Making a bootstrap see the offset charge of a loop of three Josephson junctions

Superconducting islands 1 and 2 and the ground, 0, are joined by the junctions 1–0, 1–2 and 2–0. A junction of the default area, 1, has capacitance C and Josephson energy 1, in units of e²/2C. A further capacitance 2C joins 2–0. H = 4(n − g)ᵀc⁻¹(n − g) + V, where c is the capacitance matrix in units of C, nⱼ = −i ∂/∂φⱼ counts Cooper pairs, with no cut-off, the offset charges are g = (0.5, 0), and
  V = −cos φ₁ − cos φ₂ − cos(φ₁ − φ₂).
Bound the ground energy E₀.

Bounds, including those on the charging energy, ε and the shift, are rounded outwards (lower ones down, upper ones up). Gaps and percentages come from the printed numbers.

Here c = [2, −1; −1, 4], so the charging energy at g = 0 is (16n₁² + 8n₁n₂ + 8n₂²)/7. With the offsets it is (16n₁² + 8n₁n₂ + 8n₂² − 16n₁ − 4n₂ + 4)/7. With uⱼ = exp(iφⱼ), n − g has the same commutators as n, so squares alone can't prove more than the ground energy at g = 0. But charges are integers, which makes each of these products P nonnegative:
  n₁(n₁ − 1), n₂(n₂ − 1), (n₁ + n₂)(n₁ + n₂ − 1), (n₁ − n₂)(n₁ − n₂ − 1)

Subtracting
  0.7n₁(n₁ − 1)
leaves the charging energy (111n₁² + 80n₁n₂ + 80n₂² − 111n₁ − 40n₂ + 40)/70, which is at least 0.175 for all real n. Its offset can only raise the energy, so E₀ ≥ 0.175 + min ε, where ε is the local energy of any exp F under (111n₁² + 80n₁n₂ + 80n₂²)/70 + V. Take
  F = 0.38 cos φ₁ + 0.53 cos φ₂ + 0.38 cos(φ₁ − φ₂)
  ∂₁F = −0.38 sin φ₁ − 0.38 sin(φ₁ − φ₂)
  ∂₂F = −0.53 sin φ₂ + 0.38 sin(φ₁ − φ₂)
  ε = (−136322 − 179380 cos φ₁ − 189262 cos φ₂ + 40071 cos 2φ₁ + 40280 cos(φ₁ + φ₂) − 179380 cos(φ₁ − φ₂) + 56180 cos 2φ₂ + 51262 cos(2φ₁ − φ₂) + 40280 cos(φ₁ − 2φ₂) + 40071 cos(2φ₁ − 2φ₂))/350000
A sum of squares proves ε ≥ −1.39, so E₀ ≥ −1.215. With more harmonics,
  F = 0.49 cos φ₁ + 0.67 cos φ₂ − 0.04 cos(φ₁ + φ₂) + 0.49 cos(φ₁ − φ₂) − 0.01 cos 2φ₂ − 0.04 cos(2φ₁ − φ₂) − 0.04 cos(φ₁ − 2φ₂)
  ε = (−906958 − 441096 cos φ₁ − 529118 cos φ₂ + 254359 cos 2φ₁ + 47856 cos(φ₁ + φ₂) − 441096 cos(φ₁ − φ₂) + 319424 cos 2φ₂ + 5824 cos 3φ₁ − 59192 cos(2φ₁ + φ₂) + 46894 cos(2φ₁ − φ₂) − 72160 cos(φ₁ + 2φ₂) + 47856 cos(φ₁ − 2φ₂) − 18592 cos 3φ₂ − 71344 cos(3φ₁ − φ₂) + 4336 cos(2φ₁ + 2φ₂) + 254359 cos(2φ₁ − 2φ₂) + 1920 cos(φ₁ + 3φ₂) − 72160 cos(φ₁ − 3φ₂) + 320 cos 4φ₂ − 71344 cos(3φ₁ − 2φ₂) − 59192 cos(2φ₁ − 3φ₂) + 1920 cos(φ₁ − 4φ₂) + 5824 cos(4φ₁ − 2φ₂) + 5824 cos(3φ₁ − 3φ₂) + 4336 cos(2φ₁ − 4φ₂))/1400000
Now ε ≥ −1.26, so E₀ ≥ −1.085. On the charge states (0, 0), (0, 1), (1, −1), (1, 0), (1, 1),
  H = [4/7, −0.5, −0.5, −0.5, 0; −0.5, 8/7, 0, −0.5, −0.5; −0.5, 0, 8/7, −0.5, 0; −0.5, −0.5, −0.5, 4/7, −0.5; 0, −0.5, 0, −0.5, 16/7],
and the vector (0.92, 0.63, 0.55, 1, 0.28) gives E₀ ≤ −0.61.

Level L imposes ⟨O†O⟩ ≥ 0 on products of up to L of V's exponentials, or up to L − 1 and one charge, and ⟨O†PO⟩ ≥ 0 on products of up to L − 1. The duals are checked exactly. The gap is the distance to the best upper bound, relative to the shift E₀(g) − E₀(0) ≈ 0.0851.

L | free moments | lower bound without P | with P | gap | seconds
1 | 20 | −1.252 | −1.218 | 3.9 | 0.03
2 | 98 | −0.99950 | −0.90702 | 0.25 | 0.5
3 | 248 | −0.9738 | −0.8883 | 0.033 | 11

A trial state with all |nⱼ| ≤ 15 gives E₀ ≤ −0.8855. At g = 0, the last bound without P and a similar trial state put E₀(0) in [−0.9738, −0.9706], so the shift lies in [0.0823, 0.0883]. At level 2 the heaviest term with P is about 1.2 O†PO, with P = n₁(n₁ − 1) and O ≈ 1 − 0.1u₁ − 0.1u₁⁻¹ − 0.1u₁u₂⁻¹ − 0.1u₁⁻¹u₂, rounded to tenths and without any smaller terms.

kept at level 2 (selected cases) | lower bound | part of the full gain
no P | −0.99950 | 0%
only ⟨P⟩ ≥ 0 | −0.99169 | 8.4%
only single islands' P | −0.91280 | 93.8%
only P = n₁(n₁ − 1) | −0.91280 | 93.8%
only P = n₂(n₂ − 1) | −0.99950 | 0%
only P = (n₁ + n₂)(n₁ + n₂ − 1) | −0.98386 | 16.9%
everything | −0.90702 | 100%

The last optimum without P has ⟨n⟩ = g, and its least ⟨P⟩ is ⟨n₁(n₁ − 1)⟩ = −0.044, which no integer charge allows.

As the first offset varies:

g₁ | E₀, from level 2 and a trial state
0 | [−1.000, −0.970]
0.1 | [−0.998, −0.963]
0.2 | [−0.982, −0.943]
0.3 | [−0.951, −0.917]
0.4 | [−0.920, −0.894]